Is there a gap in a qubit chain with the move 010 ↔ 100?

Each site of an infinite chain has the states |0⟩, |1⟩, and H = Σhᵢ, where hᵢ acts on 3 consecutive sites as P₁ + P₂, with orthogonal projectors on
P₁: |010⟩ + 3|100⟩
P₂: the span of |101⟩, |110⟩
Bound Δ, the infimum of the positive spectrum over all finite defects and domain walls between zero-energy states.

All bounds are rounded outwards (lower ones down, upper ones up). The percentage after “at least” comes from the printed bounds, and is rounded down.

The moves conserve the count N(1). Up to period 3, the repeating patterns on which no term acts are 0 and 1.

Upper bounds. H maps a finite defect in such patterns only to other shapes and positions of it, and any positive level among these is at least Δ (z is the Bloch phase per step, tried at ±1). A search of hundreds of defects for low levels gave these examples:
- …111 00110 111… and …111 010110 111… form a closed class, which stays in place. On it 10H = [[39,3], [3,51]]. Here the lowest level is (45 − 3√5)/10 ≤ 3.830.
- …111 00 111… and …111 010 111… form a closed class, which stays in place. On it 10H = [[19,3], [3,31]]. Here the lowest level is (25 − 3√5)/10 ≤ 1.830.
- …000 1 000… only hops, in steps of 1. On it 10H = 10 + 3z + 3z⁻¹. At z = −1 this is 2/5.

On 4 sites, h₁+h₂ splits the strings on which it acts into connected classes:
0010 0100 1000: [[1,3,0], [3,10,3], [0,3,9]]/10, eigenvalues 0, 7/10, 13/10
0101 1001: [[11,3], [3,9]]/10, characteristic polynomial 10x² − 20x + 9, eigenvalues (10 − √10)/10, (10 + √10)/10
0110 (and 2 more with this spectrum): 1
1010 1100: [[11,3], [3,19]]/10, eigenvalues 1, 2
1101: 2

On 5 sites, h₁+h₂+h₃ has these classes:
00010 00100 01000 10000: [[1,3,0,0], [3,10,3,0], [0,3,10,3], [0,0,3,9]]/10, characteristic polynomial x(x − 1)(50x² − 100x + 41), eigenvalues 0, (10 − 3√2)/10, 1, (10 + 3√2)/10
00101 01001 10001: [[11,3,0], [3,10,3], [0,3,9]]/10, characteristic polynomial (x − 1)(100x² − 200x + 81), eigenvalues (10 − √19)/10, 1, (10 + √19)/10
00110 (and 3 more with this spectrum): 1
01010 01100 10010 10100 11000: [[12,3,3,0,0], [3,19,0,0,0], [3,0,10,3,0], [0,0,3,20,3], [0,0,0,3,19]]/10, eigenvalues 0.709, 1.27, 1.70, 2.02, …
01011 10011: [[11,3], [3,9]]/10, characteristic polynomial 10x² − 20x + 9, eigenvalues (10 − √10)/10, (10 + √10)/10
01101 (and 3 more with this spectrum): 2
10101 11001 (and 1 more with this spectrum): [[21,3], [3,19]]/10, characteristic polynomial 10x² − 40x + 39, eigenvalues (20 − √10)/10, (20 + √10)/10

Lower bounds. Let εₘ be the least nonzero level of m consecutive terms with open ends. Terms more than 2 apart commute, so their products are ≥ 0, and ‖h‖ ≤ 1. Squaring the block and adding its translates, as Knabe did, then gives Δ ≥ (mεₘ − 2²)/(m − 2), which no length below makes positive. A semidefinite program also finds a γ for which H² − γH splits into positive m-term pieces and positive distant products, so Δ ≥ γ.
m | largest matrix | εₘ ≥ | in the class of | unknowns in the program | γ | seconds
3 | 5 | 0.5641 | 00101 | 13 | 0.399999 | 0.04
4 | 9 | 0.5070 | 000101 | – | not run | 0.01
5 | 14 | 0.4754 | 0000101 | – | not run | 0.02
6 | 28 | 0.4560 | 00000101 | – | not run | 0.03
7 | 48 | 0.4433 | 000000101 | – | not run | 0.06
8 | 90 | 0.4344 | 0000000101 | – | not run | 0.1
9 | 165 | 0.4280 | 00000000101 | – | not run | 0.2

A short certificate, checked exactly, is M = (17/36){h₁,h₂} + (19/36){h₂,h₃} + {h₁,h₃} + ΣᵢΣ_P aᵢ(P) Pᵢ ≥ 0, where h = ΣP:
projector | a₁, a₂, a₃ | 1 − Σa
P₁ | 17/120, 3/10, 19/120 | 2/5
P₂ | 0, 1/3, 4/15 | 2/5
The anticommutators have total weight 1 at each distance up to 2, as in H², and farther terms commute and have products ≥ 0. So the translates of M add up to at most H² − (2/5)H, and Δ ≥ 2/5. On each class of connected states on which a term acts, M is
00010 00100 01000 10000: [[19,76,57,0], [76,321,296,51], [57,296,443,204], [0,51,204,153]]/1200, characteristic polynomial x²(24000x² − 18720x + 2261), eigenvalues 0 (×2), 0.149, 0.631
00101 01001 10001: [[1448,945,153], [945,1329,612], [153,612,459]]/3600, eigenvalues 0.0121, 0.198, 0.689
00110 (and 2 more with this spectrum): 4/15
01010 01100 10010 10100 11000: [[2100,1419,879,324,0], [1419,5133,324,0,0], [879,324,1164,2280,171], [324,0,2280,7783,1857], [0,0,171,1857,4032]]/3600, eigenvalues 0.0344, 0.475, 0.956, 1.59, …
01011 10011: [[1591,663], [663,459]]/3600, characteristic polynomial 14400x² − 8200x + 323, eigenvalues 0.0426, 0.527
01101 (and 1 more with this spectrum): 149/90
10101 11001: [[1498,319], [319,672]]/600, eigenvalues 0.939, 2.68
10110: 34/15
10111: 0
11010 11100: [[1919,797], [797,1711]]/1200, characteristic polynomial 7200x² − 21780x + 13241, eigenvalues 0.843, 2.18
11011: 23/18

The certificate meets the last defect's level, so Δ = 2/5 exactly. The level ε₉ exceeds Δ by at least 7.0%.